Driven Jaynes–Cummings model: seventh level of a sector

A doublet (σz = ±1, σ₊ = σ₋† = |↑⟩⟨↓|) couples to an untruncated oscillator a. In units of a's quantum,
H = a†a + 0.1σz + 0.8(aσ₊ + a†σ₋) + 0.5(σ₊ + σ₋).
Enclose the seventh-lowest eigenvalue E among the states that H connects to |0,↓⟩ (no quanta).

Bounds are rounded outwards (lower ones down, upper ones up). Gaps come from the printed numbers.

aσ₊ annihilates |0,↓⟩, and σ₊ and a†σ₋ alternately generate |0,↓⟩, |0,↑⟩, |1,↓⟩, |1,↑⟩, |2,↓⟩, …. In this chain d(n) = ⟨n|H|n⟩ and β(n) = ⟨n−1|H|n⟩², counting sites from 0.
|j,↓⟩: d(2j) = j − 0.1, β(2j) = 0.64j.
|j,↑⟩: d(2j+1) = j + 0.1, β(2j+1) = 0.25.
Thus d = −0.1, 0.1, 0.9, 1.1, 1.9, 2.1, 2.9, 3.1, … and β = 0, 0.25, 0.64, 0.25, 1.28, 0.25, 1.92, 0.25, ….

For any weight q > 0, a link can lower the energy by at most qψ(n)² + (β/q)ψ(n−1)², by a completed square. So H ≥ diag R, with R(n) = d(n) − q(n) − β(n+1)/q(n+1) and q(0) = 0. For the tail, q(2j) = 0.32j and q(2j+1) = 0.4 give
R(2j) = j − 0.1 − 0.32j − 0.625 = 0.68j − 0.725,
R(2j+1) = j + 0.1 − 0.4 − 2 = j − 2.3.
Beyond site 14, R(n) ≥ R(15) = 4.7 ≥ x = 2.609, so there the pivots of H − x, eliminated inwards by p(n) = d(n) − x − β(n+1)/p(n+1), are at least q(n). From q(15) = 0.4, rounding down:
p(14): 4.291 − 0.25/0.4 → 3.666
p(13): 3.491 − 4.48/3.666 → 2.268
p(12): 3.291 − 0.25/2.268 → 3.18
p(11): 2.491 − 3.84/3.18 → 1.283
p(10): 2.291 − 0.25/1.283 → 2.096
p(9): 1.491 − 3.2/2.096 → −0.036
p(8): 1.291 + 0.25/0.036 → 8.235
p(7): 0.491 − 2.56/8.235 → 0.18
p(6): 0.291 − 0.25/0.18 → −1.098
p(5): −0.509 + 1.92/1.098 → 1.239
p(4): −0.709 − 0.25/1.239 → −0.911
p(3): −1.509 + 1.28/0.911 → −0.104
p(2): −1.709 + 0.25/0.104 → 0.694
p(1): −2.509 − 0.64/0.694 → −3.432
p(0): −2.709 + 0.25/3.432 → −2.637
With six negative pivots, Sylvester's law of inertia allows at most six levels below x, so E ≥ 2.609.

Cutting the chain after site 14 can only raise each level (Ritz). At x = 2.612, rounding up:
p(14): 4.288 → 4.288
p(13): 3.488 − 4.48/4.288 → 2.444
p(12): 3.288 − 0.25/2.444 → 3.186
p(11): 2.488 − 3.84/3.186 → 1.283
p(10): 2.288 − 0.25/1.283 → 2.094
p(9): 1.488 − 3.2/2.094 → −0.04
p(8): 1.288 + 0.25/0.04 → 7.538
p(7): 0.488 − 2.56/7.538 → 0.149
p(6): 0.288 − 0.25/0.149 → −1.389
p(5): −0.512 + 1.92/1.389 → 0.871
p(4): −0.712 − 0.25/0.871 → −0.999
p(3): −1.512 + 1.28/0.999 → −0.23
p(2): −1.712 + 0.25/0.23 → −0.625
p(1): −2.512 + 0.64/0.625 → −1.488
p(0): −2.712 + 0.25/1.488 → −2.543
Seven are negative, so E < 2.612.

Likewise, with more digits and enough sites to converge, for levels 1 to 8:
level | uncoupled | lower | upper
1 | −0.1 | −0.7356 | −0.7355
2 | 0.1 | −0.0074 | −0.0073
3 | 0.9 | 0.3293 | 0.3294
4 | 1.1 | 0.9666 | 0.9667
5 | 1.9 | 1.5037 | 1.5038
6 | 2.1 | 1.7956 | 1.7957
7 | 2.9 | 2.6106 | 2.6107
8 | 3.1 | 2.7789 | 2.7790
Levels 7 and 8 stay at least 0.168 apart.

Levels 6 to 8 have the mean spacing D ≈ 0.492. Each row is a separate certificate, whose pivots keep more digits than the worked ones.
last site kept | lower (pivots) | upper (chain cut there) | gap/D | time
6 | 0.70 (tail) | 4.00 | 6.7 | 3 ms
7 | 1.70 (tail) | 3.05 | 2.7 | 3 ms
9 | 2.25 | 2.78 | 1.1 | 4 ms
12 | 2.596 | 2.613 | 0.035 | 3 ms
14 | 2.61051 | 2.61067 | 3.3e-4 | 5 ms
17 | 2.610654074 | 2.610654096 | 4.5e-8 | 4 ms
(tail): set by the least R further out.

The uncertified eigenvector's largest weights are 46.6% on |4,↑⟩, 34.0% on |5,↓⟩ and 6.5% on |3,↑⟩, with ⟨a†a⟩ ≈ 4.25 and ⟨σz⟩ ≈ 0.212.